Temple's inequality by Wick ordering in two dimensions

A particle in two dimensions has H = −∇² + V with V = 2x⁴ + y⁴/5 − 2x²y + x² + 4y² (ħ²/2m = 1). E₀ is its lowest energy. Enclose E₀ from the mean and variance of H in a Gaussian.

Bounds are rounded outwards (lower ones down, upper ones up), and energy variances are rounded up. Gaps and percentages come from the rounded numbers as printed.

The ground state is unchanged by every reversal of coordinates that keeps V; let E₁ be the next such level. With V₀ = x² + 4y²,
  V − V₀ = 2(x² − y/2)² + (1/5)(y² − 5/4)² − 5/16
V₀'s first such excited state is the one that grows as x² times its Gaussian, at 1 + 2 + 2 + 2 = 7, so E₁ ≥ 7 − 5/16 > 33/5 = ρ. If E₁ ≥ ρ, then (H − E₀)(H − ρ) ≥ 0, so a state of mean energy η < ρ and variance σ² gives Temple's bounds η − σ²/(ρ − η) ≤ E₀ ≤ η.

If a Gaussian φ² gives x the variance α, the Wick powers :x²: = x² − α, :x³: = x³ − 3αx and :x⁴: = x⁴ − 6αx² + 3α² are orthogonal, with ⟨(:xⁿ:)²⟩ = n!αⁿ. Mixed powers are their products. In them, the constant term of Hφ/φ is η and the rest gives σ².

Take φ = e^(−x² − y²), with variances (1/4, 1/4). Then
  Hφ/φ = 2x⁴ + y⁴/5 − 2x²y − 3x² + 4
    = 2:x⁴: + (1/5):y⁴: − 2:x²y: + (3/10):y²: − (1/2):y: + 293/80
  σ² = 2²(3/32) + (1/5)²(3/32) + 2²(1/32) + (3/10)²(1/8) + (1/2)²(1/4) ≤ 0.578
with 65% of that from :x⁴:. So η = 293/80 and E₀ ≥ 293/80 − 0.578/(33/5 − 293/80) > 3.465.

So 3.465 ≤ E₀ ≤ 3.663, a gap of 5.5% of the zero-point energy. Numerically (uncertified) E₀ ≈ 3.6189. On the same scale the lower bound misses it by 4.3%, and the upper by 1.2%.